An electron in an island with two mirror planes and 11 facets

In nm, the crystal is cut out by z ≥ 0, x ≤ 4, y ≤ 4, x + z ≤ 5 and x + y + z ≤ 7, with their images under sign changes of x and y. Bound the lowest eigenvalue λ of the continuum −∇² with hard walls, and the confinement energy 38.1λ/m meV for an effective mass of m = 0.2 electron masses.

Bounds are rounded outwards (lower ones down, upper ones up). Gaps, percentages and energies in meV come from the printed bounds.

facet | copies | corners | area | distance from (0, 0, 2) | copies×area/distance
z = 0 | 1 | (−4, −3, 0), (−3, −4, 0), (3, −4, 0), (4, −3, 0), (4, 3, 0), (3, 4, 0), (−3, 4, 0), (−4, 3, 0) | 62 | 2 | 31
x = 4 | 2 | (4, −3, 0), (4, 3, 0), (4, 2, 1), (4, −2, 1) | 5 | 4 | 5/2
y = 4 | 2 | (−3, 4, 0), (0, 4, 3), (3, 4, 0) | 9 | 4 | 9/2
x + z = 5 | 2 | (4, −2, 1), (4, 2, 1), (0, 2, 5), (0, −2, 5) | 16√2 | 3√2/2 | 64/3
x + y + z = 7 | 4 | (4, 2, 1), (4, 3, 0), (3, 4, 0), (0, 4, 3), (0, 2, 5) | 15√3/2 | 5√3/3 | 18

The volume is 124/3 + 40/3 + 24 + 32 + 50 = 482/3, and a ball of that volume has a lower level (Faber–Krahn), so λ ≥ 0.8677. A trial state that is constant on scaled copies of the surface gives λ ≤ π²Σ(area/distance)/(3×volume) ≈ π²×77.333/(3×160.67), at most 1.584.

The section at height z has the area S = 62 − 4z − 2z² for 0 ≤ z ≤ 1, 72 − 16z for 1 ≤ z ≤ 3 and 90 − 28z + 2z² for 3 ≤ z ≤ 5. By Faber–Krahn in the plane it costs at least V = (2.4048255…)²π/S, so the lowest level of −f″ + Vf is a lower bound. With each slab's least V, integrate −f″ + Vf = 0.985f downwards from f(5) = 0:

down to z | largest S | V ≥ | −f′/f
4.75 | 2.125 | 8.54 | 4.61
4.5 | 4.500 | 4.03 | 2.56
4.25 | 7.125 | 2.54 | 1.81
4 | 10.00 | 1.81 | 1.39
3.75 | 13.13 | 1.38 | 1.11
3.5 | 16.50 | 1.10 | 0.891
3.25 | 20.13 | 0.902 | 0.711
3 | 24.00 | 0.757 | 0.555
2.75 | 28.00 | 0.648 | 0.412
2.5 | 32.00 | 0.567 | 0.278
2.25 | 36.00 | 0.504 | 0.146
2 | 40.00 | 0.454 | 0.012
1.75 | 44.00 | 0.412 | −0.133
1.5 | 48.00 | 0.378 | −0.297
1.25 | 52.00 | 0.349 | −0.495
1 | 56.00 | 0.324 | −0.758
0.75 | 57.88 | 0.313 | −1.15
0.5 | 59.50 | 0.305 | −1.86
0.25 | 60.88 | 0.298 | −3.87
0 | 62.00 | 0.293 | −208

With no node, λ ≥ 0.985. Among states even under x → −x and y → −y, Liu's Crouzeix–Raviart bound (9076 faces) puts the first two levels above 1.08 and 2.16. Given the second, Lehmann–Goerisch turns each Ritz upper bound into a lower one, here with polynomials on 74 tetrahedra:

degree | functions | lower | upper | gap/upper | time
2 | 92 | 1.154 | 1.244 | 7.2% | 20 ms
3 | 317 | 1.2004 | 1.2028 | 0.20% | 50 ms
4 | 760 | 1.20155 | 1.20184 | 0.024% | 0.1 s
6 | 2596 | 1.201705 | 1.201737 | 0.0027% | 0.7 s

With 1.201705 ≤ λ ≤ 1.201737, the energy is 228.924 to 228.931 meV, of which Faber–Krahn proves 72% and the slices 82%. The lowest level that is odd under x → −x lies in [2.2212, 2.2234], by the same method, so it is 194.20 to 194.64 meV higher. The lowest level that is odd under y → −y lies in [1.8060, 1.8073], by the same method, so it is 115.11 to 115.37 meV higher.